Bound states of a network with six attractive vertices and four leads

The wires are AB, AC, BE, CD, DG, FH, GH, HI, IK, JL, LM of length 1; BM, CK, DF, IJ of length 2. Half-infinite leads start at C, E, F and I. A continuous ψ has the energy ∫ψ′² + Σαψ(vertex)², with α = −2 at A, F and K; α = −1 at E, H and I; α = 0 at C and D; α = 1 at B, G, J, L and M. Count the levels λ = −κ² below the continuum, and bound them.

Bounds on λ and κ are rounded outwards (lower ones down, upper ones up), and for the supersolution κ coth κℓ is rounded down and κ/sinh κℓ up. Percentages and factors come from the printed bounds, and are rounded up.

For given vertex values, named after the vertices, the least energy is approached with ψ linear on the wires and nearly constant on the leads:

7B²/2 + 5C²/2 + 5D²/2 − F²/2 + 3G² + 2H² + 3I²/2 + 5J²/2 − K²/2 + 3L² + 5M²/2 − 2AB − 2AC − 2BE − BM − 2CD − CK − DF − 2DG − 2FH − 2GH − 2HI − IJ − 2IK − 2JL − 2LM
= −(1/2)(F + D + 2H)² + 3(G − D/3 − H/3)² + (8/3)(D − 3C/8 + H/4)² + (7/2)(H + C/14 − 2I/7)² + (5/2)(J − I/5 − 2L/5)² − (1/2)(K + C + 2I)² + (73/28)(C − 28A/73 + 30I/73)² − (28/73)(A + 73B/28 − 15I/14)² + (109/35)(I − 75B/218 − 7L/109)² + (282/109)(L − 5B/188 − 109M/282)² + (298/141)(M − 297B/1192)² + (26727/4768)(B − 4768E/26727)² − (4768/26727)E².

With four negative squares, there are exactly four negative levels.

Cutting every wire at its midpoint lowers all levels, and forcing ψ = 0 at a vertex's neighbours raises the lowest. Either way, each attractive vertex is left at the centre of a star, whose κ solves one equation.

vertex | cut star | pinned star
A | κ[2 tanh(κ/2)] = 2, κ ≤ 1.544 | unbound: Σ1/ℓ = 2 ≥ 2
E | κ[1 + tanh(κ/2)] = 1, κ ≤ 0.739 | unbound: Σ1/ℓ = 1 ≥ 1
F | κ[1 + tanh(κ/2) + tanh(κ)] = 2, κ ≤ 0.926 | κ[1 + coth(κ) + coth(2κ)] = 2, κ ≥ 0.368
H | κ[3 tanh(κ/2)] = 1, κ ≤ 0.84 | unbound: Σ1/ℓ = 3 ≥ 1
I | κ[1 + 2 tanh(κ/2) + tanh(κ)] = 1, κ ≤ 0.509 | unbound: Σ1/ℓ = 5/2 ≥ 1
K | κ[tanh(κ/2) + tanh(κ)] = 2, κ ≤ 1.362 | κ[coth(κ) + coth(2κ)] = 2, κ ≥ 0.742

So −2.39 ≤ λ₁ ≤ −0.550.

For given vertex values, the least energy plus κ²∫ψ² is a quadratic form. Its matrix Q has the diagonal α + κ×(leads) + Σκ coth κℓ and the off-diagonals −κ/sinh κℓ. At κ = 0.96, (κ coth κℓ, κ/sinh κℓ) is (1.289, 0.862) for ℓ = 1; (1.002, 0.288) for ℓ = 2. Rounded down and applied to (21, 5, 9, 4, 4, 7, 3, 8, 16, 2, 57, 1, 1), Q gives

A: 0.578×21 − 0.862×(5 + 9) = 0.07
B: 4.580×5 − 0.862×(21 + 4) − 0.288×1 = 1.062
C: 4.540×9 − 0.862×(21 + 4) − 0.288×57 = 2.894
D: 3.580×4 − 0.862×(9 + 3) − 0.288×7 = 1.96
E: 1.249×4 − 0.862×5 = 0.686
F: 1.251×7 − 0.288×4 − 0.862×8 = 0.709
G: 3.578×3 − 0.862×(4 + 8) = 0.39
H: 2.867×8 − 0.862×(7 + 3 + 16) = 0.524
I: 3.540×16 − 0.862×(8 + 57) − 0.288×2 = 0.034
J: 3.291×2 − 0.288×16 − 0.862×1 = 1.112
K: 0.291×57 − 0.288×9 − 0.862×16 = 0.203
L: 3.578×1 − 0.862×(2 + 1) = 0.992
M: 3.291×1 − 0.288×5 − 0.862×1 = 0.989

Such a positive vector with no negative row (a supersolution) makes Q positive semidefinite, so λ₁ ≥ −0.9216. In general Q has one negative pivot for each level below −κ². Take the pivots from A to M.

At κ = 0.952 they are 0.571, 3.26, 2.69, 3.29, 0.960, 1.21, 3.34, 1.99, 3.14, 3.25, 0.0020, 3.11, 2.70, and at 0.951 the negative one is K's −0.00021, so −0.9064 ≤ λ₁ ≤ −0.9044.
At κ = 0.809 they are 0.418, 2.36, 0.595, 1.94, −0.863, 0.878, 3.31, 1.44, 2.54, 3.04, 0.038, 3.13, 0.768, and at 0.808 the negative ones are E's −0.99 and M's −1.3, so −0.6545 ≤ λ₂ ≤ −0.6528.
At κ = 0.641 they are 0.267, 0.739, −14.1, 3.08, 0.782, 0.473, 2.94, 0.083, −7.84, 2.90, 0.00023, 1.89, 2.22, and at 0.64 the negative ones are C's −15, I's −9.7 and K's −0.022, so −0.4109 ≤ λ₃ ≤ −0.4096.
At κ = 0.158 they are 0.017, −56.2, 6.45, 2.38, −0.0011, 0.646, 1.08, −3.26, 1.99, 2.40, 6.59, 2.58, 0.171, and at 0.157 the negative ones are B's −57, E's −0.0023, G's −3.5 and M's −0.79, so −0.02497 ≤ λ₄ ≤ −0.02464.

Against those upper bounds, κ² of the deepest cut stars overstates the binding energies by at most a factor of 2.7, a factor of 2.9, a factor of 2.1 and a factor of 29, and the supersolution, with κ set just above the numerical ground state's, overstates the first by at most 2.0%.